Blume–Capel model on the square lattice, with J₁, J₂, J₄, h and D

The infinite square lattice consists of the integer points (x, y), with metric R² = x² + y². Each site has a spin S = 0 or ±1, and H = Σ J SᵢSⱼ + Σ D Sᵢ² − Σ h Sᵢ, counting each pair once, with couplings labelled by symmetry class.

class | R² | example | pairs per site
1 | 1 | (0,0) to (1,0) | 2
2 | 2 | (0,0) to (1,1) | 2
4 | 5 | (0,0) to (2,1) | 4

Bound the ground-state energy per site, E₀, for (J₁, J₂, J₄, h, D) = (12, 8, 3, 98, 10), (3, 3, 1, 12, 5), (5, 3, 1, 23, 2), (4, 1, −1, 6, 7), (20, 12, 3, 45, 37), (4, 1, −1, 11, −1) and (−8, 4, 1, 5, 1).

With spatial averages M = ⟨S⟩, Q = ⟨S²⟩ and C = ⟨SᵢSⱼ⟩, the energy per site is E = 2J₁C₁ + 2J₂C₂ + 4J₄C₄ − hM + DQ. An inequality that holds in every state of a small cluster can be averaged over all the cluster's symmetry images. That makes it a linear constraint on these moments in any configuration, periodic or not. Below, a, b, c, … are the values on a cluster's sites, in order, and brackets give the classes of their pairs. Each step adds a constraint that the last optimum violates, and minimizes E again. The steps were picked from a wider search, with the final certificate known.

For (12, 8, 3, 98, 10), E = −98M + 10Q + 24C₁ + 16C₂ + 12C₄. Term by term, E ≥ −150 at the moments (M, Q, C₁, C₂, C₄) = (1, 0, −1, −1, −1).
On the site a (0,0), the integer N = a has ⟨N⟩ = M and ⟨N²⟩ = Q, so N(N−1) ≥ 0 gives L₁ = −M + Q ≥ 0. It was −1 at the last optimum; now linear programming gives E ≥ −140 at (1, 1, −1, −1, −1).
On (0,0), (1,0) [in class 1], −a − b + ab ≥ −1 in all 3² states, so L₂ = 1 − 2M + C₁ ≥ 0. It was −2; now E ≥ −92 at (1, 1, 1, −1, −1).
On (0,0), (1,1) [in class 2], −a − b + ab ≥ −1 in all 3² states, so L₃ = 1 − 2M + C₂ ≥ 0. It was −2; now E ≥ −60 at (1, 1, 1, 1, −1).
On (0,0), (2,1) [in class 4], −a − b + ab ≥ −1 in all 3² states, so L₄ = 1 − 2M + C₄ ≥ 0. It was −2; now E ≥ −52 at (0, 0, −1, −1, −1).
On the 4-site cluster a (−1,−1), b (0,0), c (1,0), d (0,1) [bc, bd in class 1; ab, cd in 2; ac, ad in 4], N = a+b+c+d has ⟨N⟩ = 4M and ⟨N²⟩ = 4Q + 4C₁ + 4C₂ + 4C₄, so (N−2)(N−3) ≥ 0 gives L₅ = 3 − 10M + 2Q + 2C₁ + 2C₂ + 2C₄ ≥ 0. It was −3; now E ≥ −40 at (3/4, 3/4, 1/2, 1/2, 1/2).
The certificate is E + 40 = 2L₁ + 16L₂ + 8L₃ + 4L₄ + 4L₅, in which no term is negative. From above, a search of periodic cells suggests S = 0 at (0,0); otherwise S = +1, with periods (2,0), (0,2) (4-site 2×2 cell). Per cell SᵢSⱼ sums to 4 over 8, 4 over 8 and 8 over 16 pairs, which matches the optimum, so E₀ = −40.
Relative to the ordering energy (a uniformly random configuration’s energy minus this one’s), 20/3 + 40 = 140/3, the gap went 236%, 214%, 111%, 43%, 26%, 0, and dropping one constraint reopens it to 2.1% (L₁), 31% (L₂), 8.6% (L₃), 4.3% (L₄) or 26% (L₅). For general couplings the multipliers are (h + D − 4J₁ − 4J₂ − 8J₄)/2 on L₁, (h − 4J₂ − 8J₄ − D)/2 on L₂, (h − 4J₁ − 8J₄ − D)/2 on L₃, (h − 4J₁ − 4J₂ − D)/2 on L₄ and (4J₁ + 4J₂ + 8J₄ − h + D)/4 on L₅. Varying h alone, the proof holds for 94 ≤ h ≤ 114. Below 94 the structure is beaten by S = −1 at (0,0); otherwise S = +1, with periods (2,0), (0,2) (4-site 2×2 cell), with moments (1/2, 1, 0, 0, 0). Above 114 it is beaten by S = +1 everywhere, with moments (1, 1, 1, 1, 1).

For (3, 3, 1, 12, 5), E = −12M + 5Q + 6C₁ + 6C₂ + 4C₄. With L₁ to L₅, E ≥ −62/5 at (−3/10, 0, −1, −1, −1).
On the sites of L₃, (a+b)(a+b−1) ≥ 0 gives L₆ = −M + Q + C₂ ≥ 0. It was −7/10; now E ≥ −81/8 at (−1/8, 7/8, −1, −1, −1).
On the sites of L₅, N = a+b+c+d has ⟨N⟩ = 4M and ⟨N²⟩ = 4Q + 4C₁ + 4C₂ + 4C₄, so N(N−1) ≥ 0 gives L₇ = −M + Q + C₁ + C₂ + C₄ ≥ 0. It was −2; now E ≥ −27/8 at (3/8, 5/8, −1/4, −1/4, 1/4).
On the square a (0,0), b (1,0), c (0,1), d (1,1) [ab, ac, bd, cd in 1; ad, bc in 2], N = a+b+c+d has ⟨N⟩ = 4M and ⟨N²⟩ = 4Q + 8C₁ + 4C₂, so N(N−1) ≥ 0 gives L₈ = −M + Q + 2C₁ + C₂ ≥ 0. It was −1/2; now E ≥ −23/8 at (3/8, 5/8, 0, −1/4, 0).
On the sites of L₅, N = a+b+c+d has ⟨N⟩ = 4M and ⟨N²⟩ = 4Q + 4C₁ + 4C₂ + 4C₄, so (N−1)(N−2) ≥ 0 gives L₉ = 1 − 6M + 2Q + 2C₁ + 2C₂ + 2C₄ ≥ 0. It was −1/2; now E ≥ −9/4 at (1/4, 3/4, 0, −1/2, 0).
The certificate is E + 9/4 = L₃ + (3/2)L₇ + L₈ + (5/4)L₉. Take S = −1 at (0,0); S = 0 at (0,1); otherwise S = +1, with periods (2,0), (0,2) (4-site 2×2 cell). Per cell SᵢSⱼ sums to 0 over 8, −4 over 8 and 0 over 16 pairs, which matches the optimum, so E₀ = −9/4.
Relative to the ordering energy, 10/3 + 9/4 = 67/12, the gap went 182%, 141%, 20%, 11%, 0, and dropping one constraint reopens it to 4.5% (L₃), 18% (L₇), 18% (L₈) or 11% (L₉). The simpler choice of S = −1 where y ≡ 0 mod 2; otherwise S = +1 (2-site cell) has moments (0, 1, 0, −1, 0), so the certificate's nonzero term is L₉ = 1, and it lies (5/4)·1 = 5/4 above the lower bound.

For (5, 3, 1, 23, 2), E = −23M + 2Q + 10C₁ + 6C₂ + 4C₄. With L₁ to L₉, E ≥ −10 at (2/5, 1, −1/5, −1/5, 1/10).
On the sites of L₈, N = a+b+c+d has ⟨N⟩ = 4M and ⟨N²⟩ = 4Q + 8C₁ + 4C₂, so (N−1)(N−2) ≥ 0 gives L₁₀ = 1 − 6M + 2Q + 4C₁ + 2C₂ ≥ 0. It was −3/5; now E ≥ −19/2 at (1/2, 1, 0, 0, 0).
The certificate is E + 19/2 = (8/3)L₂ + (1/3)L₃ + 2L₉ + (5/6)L₁₀ + (11/3)(1 − Q). Take S = −1 at (0,0); otherwise S = +1, with periods (2,0), (0,2) (4-site 2×2 cell). Per cell SᵢSⱼ sums to 0 over 8, 0 over 8 and 0 over 16 pairs, which matches the optimum, so E₀ = −19/2.
Relative to the ordering energy, 4/3 + 19/2 = 65/6, the gap went 4.6%, 0, and dropping one constraint reopens it to 2.6% (L₉) or 4.6% (L₁₀). Dropping just L₂ or L₃ costs nothing. As M = 1/2 − (2/3)L₂ − (1/3)L₃ + (1/6)L₁₀ + (1/3)(1 − Q), any configuration within ε of E₀ has 1/2 − ε ≤ M ≤ 1/2 + (1/5)ε.

For (4, 1, −1, 6, 7), E = −6M + 7Q + 8C₁ + 2C₂ − 4C₄. With L₁ to L₁₀, E ≥ −6 at (0, 0, −1/2, 1, 1).
On the sites of L₂, (a+b)(a+b−1) ≥ 0 gives L₁₁ = −M + Q + C₁ ≥ 0. It was −1/2; now E ≥ −4 at (0, 0, 0, 0, 1).
On the sites of L₅, N = b+c+d−a has ⟨N⟩ = 2M and ⟨N²⟩ = 4Q + 4C₁ − 4C₄, so N(N−1) ≥ 0 gives L₁₂ = −M + 2Q + 2C₁ − 2C₄ ≥ 0. It was −2; now E ≥ −1/4 at (1/4, 1/4, 0, 0, 1/8).
The certificate is E + 1/4 = L₁ + (3/2)L₈ + (1/4)L₁₀ + 2L₁₂. Take S = +1 where 2x + y ≡ 0 mod 4; otherwise S = 0 (4-site cell). Per cell SᵢSⱼ sums to 0 over 8, 0 over 8 and 2 over 16 pairs, which matches the optimum, so E₀ = −1/4.
Relative to the ordering energy, 14/3 + 1/4 = 59/12, the gap went 117%, 76%, 0, and dropping one constraint reopens it to 8.5% (L₈), 1.7% (L₁₀) or 76% (L₁₂). Dropping just L₁ costs nothing. For general couplings the multipliers are 2J₂ + D − 2J₁ on L₁, (4J₂ + 2J₄ − h + D)/2 on L₈, (h − 2J₄ − D)/4 on L₁₀, 2J₁ − 4J₂ + 4J₄ on L₁₁ and −2J₄ on L₁₂. Varying D alone, the proof holds for 6 ≤ D ≤ 8. Below 6 the structure is beaten by S = −1 where 2x + y ≡ 0 mod 4; S = 0 for 1; otherwise S = +1 (4-site cell), with moments (1/4, 3/4, −1/4, 0, 3/8). Above 8 it is beaten by S = 0 everywhere, with moments (0, 0, 0, 0, 0).

For (20, 12, 3, 45, 37), E = −45M + 37Q + 40C₁ + 24C₂ + 12C₄. With L₁ to L₁₂, E ≥ −2 at (1/4, 1/4, 0, 0, 0).
The certificate is E + 2 = (9/2)L₆ + 12L₇ + (7/2)L₈ + 2L₁₀ + 13L₁₁. Take S = +1 at (0,0); otherwise S = 0, with periods (2,0), (0,2) (4-site 2×2 cell). Per cell SᵢSⱼ sums to 0 over 8, 0 over 8 and 0 over 16 pairs, which matches the optimum, so E₀ = −2.
Relative to the ordering energy, 74/3 + 2 = 80/3, dropping one constraint reopens the gap to 19% (L₇), 2.2% (L₈) or 7.5% (L₁₁). Dropping just L₆ or L₁₀ costs nothing. As C₂ = (1/2)L₆ + (1/2)L₈ − L₁₁, any configuration within ε of E₀ has −(1/13)ε ≤ C₂ ≤ (1/7)ε.

For (4, 1, −1, 11, −1), E = −11M − Q + 8C₁ + 2C₂ − 4C₄. With L₁ to L₁₂, E ≥ −19/2 at (1/2, 1, 0, 0, 3/4).
On a (−1,−1), b (0,0), c (1,0), d (0,1), add these lines, whose means follow the arrows:
  a − (b + c + d) → −2M
  bc + bd → 2C₁
  cd − ab → 0, in class 2
  −(ac + ad) → −2C₄
Over 3⁴ states the least sum is −2, so L₁₃ = 1 − M + C₁ − C₄ ≥ 0. It was −1/4; now E ≥ −17/2 at (1/2, 1, 0, 0, 1/2).
The certificate is E + 17/2 = (2/3)L₂ + (1/3)L₃ + (5/6)L₁₀ + 4L₁₃ + (8/3)(1 − Q). Take S = −1 where 2x + y ≡ 0 mod 4; otherwise S = +1 (4-site cell). Per cell SᵢSⱼ sums to 0 over 8, 0 over 8 and 8 over 16 pairs, which matches the optimum, so E₀ = −17/2.
Relative to the ordering energy, −2/3 + 17/2 = 47/6, the gap went 13%, 0, and dropping one constraint reopens it to 2.1% (L₂), 2.1% (L₃), 6.4% (L₁₀) or 13% (L₁₃). The simpler choice of S = −1 where x − y ≡ 0 mod 3; otherwise S = +1 (3-site cell) has moments (1/3, 1, −1/3, 1/3, 1/3), so the certificate's nonzero terms are L₃ = 2/3 and L₁₀ = 1/3, and it lies (1/3)·(2/3) + (5/6)·(1/3) = 1/2 above the lower bound.

For (−8, 4, 1, 5, 1), E = −5M + Q − 16C₁ + 8C₂ + 4C₄. With L₁ to L₁₃, E ≥ −27 at (0, 1, 1, −1, −1).
On (0,0), (1,0), (0,1) [ab, ac in 1; bc in 2], (b+c−a)(b+c−a−1) ≥ 0 gives L₁₄ = −M + 3Q − 4C₁ + 2C₂ ≥ 0. It was −3; now E ≥ −15 at (0, 1, 1, 1/2, −1).
On the sites of L₁₄, (2b+2c−3a)(2b+2c−3a−1) ≥ 0 gives L₁₅ = −M + 17Q − 24C₁ + 8C₂ ≥ 0. It was −3, but (0, 1, 5/8, −1/4, −1) still reaches −15.
On (0,0), (2,1), (1,2) [bc in 2; ab, ac in 4], (a+b+c)(a+b+c−1) ≥ 0 gives L₁₆ = −3M + 3Q + 2C₂ + 4C₄ ≥ 0. It was −3/2; now E ≥ −68/5 at (1/5, 1, 7/10, 0, −3/5).
On the sites of L₁₄, −ab − ac + bc ≥ −1 in all 3³ states, so L₁₇ = 1 − 2C₁ + C₂ ≥ 0. It was −2/5; now E ≥ −256/23 at (0, 20/23, 39/46, 16/23, −1).
On the sites of L₁₃, add:
  b − (a + c + d) → −2M
  −(bc + bd) → −2C₁
  cd − ab → 0, in class 2
  ac + ad → 2C₄
Over 3⁴ states the least sum is −2, so L₁₈ = 1 − M − C₁ + C₄ ≥ 0. It was −39/46; now E ≥ −10 at (2/5, 4/5, 2/5, −1/5, −1/5).
The certificate is E + 10 = (4/3)L₄ + (1/3)L₁₆ + (22/3)L₁₇ + (4/3)L₁₈. Take S = −1 where y ≡ 0 mod 3; otherwise S = +1 (3-site cell). Per cell SᵢSⱼ sums to 2 over 6, −2 over 6 and −4 over 12 pairs, and the moments are (1/3, 1, 1/3, −1/3, −1/3), so E₀ = −10.
Relative to the ordering energy, 2/3 + 10 = 32/3, the gap went 159%, 47%, 47%, 34%, 11%, 0, and dropping one constraint reopens it to 2.3% (L₁₆), 32% (L₁₇) or 11% (L₁₈). Dropping just L₄ costs nothing. The simpler choice of S = +1 everywhere has moments (1, 1, 1, 1, 1), so the certificate's nonzero term is L₁₆ = 6, and it lies (1/3)·6 = 2 above the lower bound.

The searches whose results were kept took 0.6 s.